H₆⁵⁺ as a chain of three pairs: a lower bound from the local energy, built term by term

An electron moves around these fixed nuclei, with positions (x, y, z) in bohr:
  1: charge 1 at (0, 0, −6.96)
  2: charge 1 at (0, 0, −4.56)
  3: charge 1 at (0, 0, −1.2)
  4: charge 1 at (0, 0, 1.2)
  5: charge 1 at (0, 0, 4.56)
  6: charge 1 at (0, 0, 6.96)
E is the ground-state energy. In atomic units, without the constant repulsion between the nuclei, H = −∇²/2 + V, where V is the sum over the nuclei of −(charge)/(distance from the nucleus). Write Δ for ∇².
A variational calculation with many Gaussians gives E ≈ −1.7699 (computed). The task is to prove a lower bound without a basis set.

Terms that are alike share a coefficient, and are written as sums:
  Σ is over all the nuclei
  Σ_A is over nuclei 1 and 6
  Σ_B is over nuclei 2 and 5
  Σ_C is over nuclei 3 and 4
  Σ_K is over the pairs (1, 2) and (6, 5), 2.4 apart
  Σ_L is over the pair (3, 4), 2.4 apart
  Σ_M is over the pairs (2, 3) and (5, 4), 3.4 apart
Inside a sum, a is the electron's distance from the first nucleus and b from the second. So |∇a| = 1 and Δa = 2/a, and c = ∇a·∇b is the cosine of the angle between the directions to the two nuclei. Also r² = x² + y² + z².

The local energy of φ = exp(−S) is
  W = Hφ/φ = V + ΔS/2 − |∇S|²/2.
For any state ψ, integration by parts gives ⟨ψ|H − W|ψ⟩ = ∫|∇ψ − ψ∇φ/φ|²/2 ≥ 0, so E ≥ inf W (Barta's inequality). Here S must be finite inside the region. It may have cusps, but no kink across a surface, which would add a delta function to W. W is concave in the coefficients of S, so optimizing them is a convex problem with one constraint for each configuration, and only a few constraints are active. Adding a multiple of f to S changes W at the rate Δf/2 − ∇S·∇f. It can raise the best bound by at most its coefficient times the sum of these rates, weighted by the active constraints' Lagrange multipliers. Limits are for ε → 0⁺. Where W diverges, the constraint is that its leading coefficient is not negative, and the rates are those of that coefficient. The rates use the printed coefficients. Multipliers and optimized values are only computed. The multipliers add up to 1, apart from those where W diverges, and negligible ones are left out. “Proved” means that W ≥ the bound was verified for all configurations by interval arithmetic on boxes, with 1/r as a coordinate far away, and with each pole bounded through its coefficient. Proved bounds are rounded down, and the gaps and their percentages come from the bounds and E as printed.

Start with S = α Σ_A(a) + β Σ_B(a) + γ Σ_C(a), a product of orbitals on all the nuclei. W's poles at the nuclei must not be negative, so α ≥ 1, β ≥ 1 and γ ≥ 1. But far away all the ∇a are parallel, so |∇S|² tends to at least 36, and the best bound is only −18. S needs each cusp only near its own nucleus.

Each new term comes from a scan of simple ones, with additive constants sized from the variational calculation. Every candidate in turn is added, with all the coefficients roughly optimized, and one is picked by how close its bound comes to the computed E, with a penalty for a long formula. The other candidates shown are sampled afterwards, favouring those that gain, but leaving out any that beat it or nearly tie. Pairs of the candidates shown are tried too, though some may be skipped. A pair is kept only if it looks clearly better than those tried that include the term picked and have no tiny coefficient. The search also tries dropping a term that it added earlier, or changing any additive constant in it. These tries are reported only when they are adopted.

Round 1. About 190 candidates are tried for a term δf, including these:
  f = Σ_C(1/(0.5 + a²)), Δf = Σ_C(8a²/(0.5 + a²)³ − 6/(0.5 + a²)²).
  f = Σ_A(a²/(3 + a)), Δf = Σ_A(6/(3 + a) − 6a/(3 + a)² + 2a²/(3 + a)³).
  f = √(5 + r²), Δf = 3/√(5 + r²) − r²/((5 + r²)√(5 + r²)).
  f = ln(Σ_A(exp(−0.8a)) + Σ_B(exp(−0.8a)) + 2 Σ_C(exp(−0.8a))).
  f = Σ_M(ln(5 + (a − b)²)), Δf = Σ_M(4(a − b)/(a(5 + (a − b)²)) − 4(a − b)/(b(5 + (a − b)²)) + 4(1 − c)/(5 + (a − b)²) + 8(a − b)²(c − 1)/(5 + (a − b)²)²).
  f = Σ_K(ln(2 + ab)), Δf = Σ_K(2a/(b(2 + ab)) + 2b/(a(2 + ab)) + 2c/(2 + ab) − a²/(2 + ab)² − b²/(2 + ab)² − 2abc/(2 + ab)²).
With all the coefficients optimized again:
  f | best δ | bound
  Σ_C(1/(0.5 + a²)) | no gain (meaning under about 1% of what is left to gain)
  Σ_A(a²/(3 + a)) | −6.9 | −3.70
  √(5 + r²) | −5.4 | −2.97
  ln(Σ_A(exp(−0.8a)) + Σ_B(exp(−0.8a)) + 2 Σ_C(exp(−0.8a))) | −1.5 | −1.81
  Σ_M(ln(5 + (a − b)²)) | −2.1 | −3.48
  Σ_K(ln(2 + ab)) | 3.8 | −3.45
Keep ln(Σ_A(exp(−0.8a)) + Σ_B(exp(−0.8a)) + 2 Σ_C(exp(−0.8a))), so that S = α Σ_A(a) + β Σ_B(a) + γ Σ_C(a) + δ ln(Σ_A(exp(−0.8a)) + Σ_B(exp(−0.8a)) + 2 Σ_C(exp(−0.8a))).
With δ = −1.52, γ = 0.017, β = 0.1 and α = 0.093, E ≥ −1.81 is proved, which leaves a gap of 0.040 to the computed E.
At the optimum, the active constraints are:
  (1) (0.88, 0, 0.69), 1.0 from nucleus 4: multiplier 0.87
  (2) (0, 0, 4.96), 0.40 from nucleus 5: multiplier 0.09
  (3) (0, 0, 8), 1.0 from nucleus 6: multiplier 0.04

Round 2. About 190 candidates are tried for a term ηf, including these:
  f = Σ_L(ln(5 + (a − b)²)), Δf = Σ_L(4(a − b)/(a(5 + (a − b)²)) − 4(a − b)/(b(5 + (a − b)²)) + 4(1 − c)/(5 + (a − b)²) + 8(a − b)²(c − 1)/(5 + (a − b)²)²).
  f = Σ_K(a/(3 + b)), Δf = Σ_K(2/(a(3 + b)) − 2a/(b(3 + b)²) − 2c/(3 + b)² + 2a/(3 + b)³).
  f = Σ_C(1/(0.5 + a²)).
  f = Σ_M(ln(5 + (a − b)²)).
  f = Σ_L(ab/(1 + a + b)), Δf = Σ_L(2a/(b(1 + a + b)) + 2b/(a(1 + a + b)) + 2c/(1 + a + b) − 2a(2 + c)/(1 + a + b)² − 2b(2 + c)/(1 + a + b)² + 4ab(1 + c)/(1 + a + b)³).
  f = √(5 + r²).
With all the coefficients optimized again:
  f | rates at (1), (2), (3) | weighted sum | best η | bound
  Σ_L(ln(5 + (a − b)²)) | 0.25, −0.046, −0.017 | 0.21 | 0.051 | −1.803
  Σ_K(a/(3 + b)) | −0.0061, 0.30, −0.096 | 0.018 | 0.28 | −1.805
  Σ_C(1/(0.5 + a²)) | 0.70, 0.047, 0.015 | 0.61 | 0.018 | −1.800
  Σ_M(ln(5 + (a − b)²)) | −0.11, −0.95, −0.071 | −0.18 | −0.20 | −1.793
  Σ_L(ab/(1 + a + b)) | −0.069, −0.39, −0.76 | −0.13 | −0.17 | −1.799
  √(5 + r²) | 0.26, −0.69, −1.5 | 0.10 | 0.30 | −1.788
Keep √(5 + r²), so that S = α Σ_A(a) + β Σ_B(a) + γ Σ_C(a) + δ ln(Σ_A(exp(−0.8a)) + Σ_B(exp(−0.8a)) + 2 Σ_C(exp(−0.8a))) + η√(5 + r²).
With η = 0.3, δ = −1.645, γ = −0.104, β = 0.02 and α = 0.1, E ≥ −1.7883 is proved, which leaves a gap of 0.018.
At the optimum, the active constraints are:
  (1) (1.6, 0, 1.4), 1.6 from nucleus 4: multiplier 0.53
  (2) (0, 0, 0), 1.2 from nuclei 3 and 4: multiplier 0.33
  (3) (0.45, 0, 4.81), 0.51 from nucleus 5: multiplier 0.14
  (4) (ε, 0, 1.2), on nucleus 4: εW → γ − 0.672δ − 1 (to three digits), multiplier 0.14

Round 3. About 180 candidates are tried for a term ζf, including these:
  f = Σ_K(ln(0.5 + (a − b)²)), Δf = Σ_K(4(a − b)/(a(0.5 + (a − b)²)) − 4(a − b)/(b(0.5 + (a − b)²)) + 4(1 − c)/(0.5 + (a − b)²) + 8(a − b)²(c − 1)/(0.5 + (a − b)²)²).
  f = Σ_M(ln(a + b)), Δf = Σ_M(2/(a(a + b)) + 2/(b(a + b)) − 2(1 + c)/(a + b)²).
  f = Σ_L(1/(a + b)), Δf = Σ_L(−2/(a(a + b)²) − 2/(b(a + b)²) + 4(1 + c)/(a + b)³).
  f = Σ_K((a − b)³), Δf = Σ_K(−6a²/b + 30a + 6b²/a − 30b − 12ac + 12bc).
With all the coefficients optimized again:
  f | rates at (1), (2), (3), (4) | weighted sum | best ζ | bound
  Σ_K(ln(0.5 + (a − b)²)) | 0.11, −0.12, −0.74, 0 | −0.085 | −0.023 | −1.7862
  Σ_M(ln(a + b)) | −0.28, 0.24, −0.0059, 0.30 | −0.028 | −0.089 | −1.7855
  Σ_L(1/(a + b)) | 0.083, −0.29, 0.012, −0.17 | −0.074 | −0.11 | −1.7837
  Σ_K((a − b)³) | 2.5, −2.6, 11, 0 | 2.0 | 0.0080 | −1.7844
Keep Σ_L(1/(a + b)), so that S = α Σ_A(a) + β Σ_B(a) + γ Σ_C(a) + δ ln(Σ_A(exp(−0.8a)) + Σ_B(exp(−0.8a)) + 2 Σ_C(exp(−0.8a))) + η√(5 + r²) + ζ Σ_L(1/(a + b)).
With ζ = −0.1, η = 0.37, δ = −1.69, γ = −0.151, β = −0.02 and α = 0.135, E ≥ −1.7841 is proved, which leaves a gap of 0.014.
At the optimum, the active constraints are:
  (1) (1.16, 0, 1.47), 1.2 from nucleus 4: multiplier 0.71
  (2) (0.5, 0, 0), 1.3 from nuclei 3 and 4: multiplier 0.25
  (3) (0, 0, 1.28), 0.080 from nucleus 4: multiplier 0.02
  (4) (0.5, 0, 4.5), 0.50 from nucleus 5: multiplier 0.02

Round 4. About 170 candidates are tried for a term κf, including these:
  f = ln(2 Σ_A(exp(−0.8a)) + Σ_B(exp(−0.8a)) + Σ_C(exp(−0.8a))).
  f = ln(Σ(1/(5 + a)⁴)), for which, with m for the sum, ∇m = Σ((−4/(5 + a)⁵)∇a), Δm = Σ(20/(5 + a)⁶ − 8/(a(5 + a)⁵)) and Δf = Δm/m − |∇m|²/m².
  f = Σ_L(ln(a² + b²)), Δf = Σ_L(12/(a² + b²) − 4a²/(a² + b²)² − 4b²/(a² + b²)² − 8abc/(a² + b²)²).
One more from the sample is left out, because its weighted sum of rates is unreliable.
With all the coefficients optimized again:
  f | rates at (1), (2), (3), (4) | weighted sum | best κ | bound
  ln(2 Σ_A(exp(−0.8a)) + Σ_B(exp(−0.8a)) + Σ_C(exp(−0.8a))) | 0.31, −0.16, −7.1, −0.42 | 0.030 | 0.41 | −1.7793
  ln(Σ(1/(5 + a)⁴)) | 0.239, −0.104, −5.91, −0.332 | 0.019 | no gain
  Σ_L(ln(a² + b²)) | −0.416, 1.31, −0.339, 0.0287 | 0.026 | no gain
Keep ln(2 Σ_A(exp(−0.8a)) + Σ_B(exp(−0.8a)) + Σ_C(exp(−0.8a))), so that S = α Σ_A(a) + β Σ_B(a) + γ Σ_C(a) + δ ln(Σ_A(exp(−0.8a)) + Σ_B(exp(−0.8a)) + 2 Σ_C(exp(−0.8a))) + η√(5 + r²) + ζ Σ_L(1/(a + b)) + κ ln(2 Σ_A(exp(−0.8a)) + Σ_B(exp(−0.8a)) + Σ_C(exp(−0.8a))).
With κ = 0.4, ζ = −0.18, η = 0.36, δ = −2.065, γ = −0.1595, β = −0.01 and α = 0.159, E ≥ −1.7795 is proved, which leaves a gap of 0.0096.
At the optimum, the active constraints are:
  (1) (0.81, 0, 0), 1.4 from nuclei 3 and 4: multiplier 0.38
  (2) (0.8, 0, 4.6), 0.80 from nucleus 5: multiplier 0.31
  (3) (1.2, 0, 1.8), 1.3 from nucleus 4: multiplier 0.26
  (4) (0, 0, 1.32), 0.12 from nucleus 4: multiplier 0.03
  (5) (0, 0, 8.9), 1.9 from nucleus 6: multiplier 0.02

Round 5. About 160 candidates are tried for a term νf, including these:
  f = Σ_K((a − b)³).
  f = ln(Σ_A(exp(−0.5a)) + 2 Σ_B(exp(−0.5a)) + Σ_C(exp(−0.5a))).
  f = Σ_K(ln(a² + b²)), Δf = Σ_K(12/(a² + b²) − 4a²/(a² + b²)² − 4b²/(a² + b²)² − 8abc/(a² + b²)²).
  f = Σ_A(ln(0.3 + a)), Δf = Σ_A(2/(a(0.3 + a)) − 1/(0.3 + a)²).
  f = ln(Σ_A(exp(−0.5a)) + 0.5 Σ_B(exp(−0.5a)) + Σ_C(exp(−0.5a))).
  f = Σ_M((a − b)³), Δf = Σ_M(−6a²/b + 30a + 6b²/a − 30b − 12ac + 12bc).
With all the coefficients optimized again:
  f | rates at (1), (2), (3), (4), (5) | weighted sum | best ν | bound
  Σ_K((a − b)³) | −0.96, 7.4, 1.3, −3.1, 4.7 | 2.3 | 0.0032 | −1.7778
  ln(Σ_A(exp(−0.5a)) + 2 Σ_B(exp(−0.5a)) + Σ_C(exp(−0.5a))) | −0.0080, −0.029, 0.14, −1.9, 0.63 | −0.020 | −0.38 | −1.7776
  Σ_K(ln(a² + b²)) | −0.0058, 0.11, 0.0048, 0.24, −1.0 | 0.020 | 0.053 | −1.7787
  Σ_A(ln(0.3 + a)) | −0.0028, −0.0078, 0.0044, 0.084, −0.71 | −0.014 | −0.087 | −1.7787
  ln(Σ_A(exp(−0.5a)) + 0.5 Σ_B(exp(−0.5a)) + Σ_C(exp(−0.5a))) | −0.033, 0.030, 0.20, −2.3, 0.60 | −0.0082 | no gain
  Σ_M((a − b)³) | −8.5, −5.9, 18, −140, 2.6 | −4.5 | −0.00088 | −1.7777
Keep ln(Σ_A(exp(−0.5a)) + 2 Σ_B(exp(−0.5a)) + Σ_C(exp(−0.5a))), so that S = α Σ_A(a) + β Σ_B(a) + γ Σ_C(a) + δ ln(Σ_A(exp(−0.8a)) + Σ_B(exp(−0.8a)) + 2 Σ_C(exp(−0.8a))) + η√(5 + r²) + ζ Σ_L(1/(a + b)) + κ ln(2 Σ_A(exp(−0.8a)) + Σ_B(exp(−0.8a)) + Σ_C(exp(−0.8a))) + ν ln(Σ_A(exp(−0.5a)) + 2 Σ_B(exp(−0.5a)) + Σ_C(exp(−0.5a))).
With ν = −0.4, κ = 0.8, ζ = −0.05, η = 0.34, δ = −2.286, γ = −0.138, β = −0.076 and α = 0.18, E ≥ −1.7779 is proved, which leaves a gap of 0.0080.

In all, S = 0.18 Σ_A(a) − 0.076 Σ_B(a) − 0.138 Σ_C(a) − 2.286 ln(Σ_A(exp(−0.8a)) + Σ_B(exp(−0.8a)) + 2 Σ_C(exp(−0.8a))) + 0.34√(5 + r²) − 0.05 Σ_L(1/(a + b)) + 0.8 ln(2 Σ_A(exp(−0.8a)) + Σ_B(exp(−0.8a)) + Σ_C(exp(−0.8a))) − 0.4 ln(Σ_A(exp(−0.5a)) + 2 Σ_B(exp(−0.5a)) + Σ_C(exp(−0.5a)))
gives E ≥ −1.7779. The gap is 0.45% of the binding energy, −E.